Onsager's bound for 55 line charges in a round harmonic trap

55 classical line charges (or point vortices) move in a plane: 40 of kind A (charge q = 1) and 15 of kind B (charge q = 6). A pair at distance r has the energy −qq′ ln r, and the trap gives each particle qρ²/2, where ρ is its distance from the centre. Enclose the lowest energy E₀.

Bounds are rounded outwards (lower ones down, upper ones up). Gaps come from the printed bounds, and shares of the gap are rounded so that they add up.

Onsager's idea is to smear each charge over a disc of radius a. By Newton's theorem that can only lower the repulsions, and it adds the self-energy q²(1/8 − ½ ln a). The result is a charged fluid, whose energy is convex in its density, so it can't lie below the fluid's equilibrium.

The fluid. A layer that encloses the charge y balances at ρ² = y, and adds (y/2)(1 − ln y) per unit charge, whose integral is y²(3/8 − ¼ ln y). Here y runs from 0 to 130, so ρ runs from 0 to 11.4018 and the energy is −14227.8331.

Smearing also raises a particle's trap energy by (1/4)qa². The two costs are least at a² = q, when the disc has the fluid's density, and then total q²(3/8 − ½ ln a). The table uses the unrounded a.
kind | a | cost each | cost in all
A | 1 | 0.375 | 15.0000
B | 2.4495 | −2.625835 | −39.3875
Subtracting (−24.3875) gives E₀ ≥ −14203.446.

The best of 300 numerical descents gives −14203.446 ≤ E₀ ≤ −14202.611. Its particles lie at these ρ:
kind | fluid | crystal | 2a | median distance to the nearest particle of any kind
A | 0.00–11.40 | 40 at 0.87–10.77 | 2.00 | 1.78
B | 0.00–11.40 | 1 at 2.78, 2 at 4.05–4.10, 2 at 4.60–4.63, 2 at 7.52–7.57, 8 at 8.98–9.21 | 4.90 | 3.15

Overlapping discs account for 12.9% of the gap (uncertified, from unrounded values): 31 AA pairs within 2.00, the closest at 1.61 (2.3%); 63 AB pairs within 3.45, the closest at 3.03 (7.9%) and 13 BB pairs within 4.90, the closest at 4.43 (2.7%). The rest is the smeared crystal's energy above the fluid's. Relative to Σq² = 580, the gap is 0.14%. Other shapes, each at its best size, do no better:
smearing | lower bound | gap
hollow rings | −14231.5 | 5.0%
Gaussian clouds | −14214.7 | 2.1%
discs of one radius, 2.112 | −14228.5 | 4.5%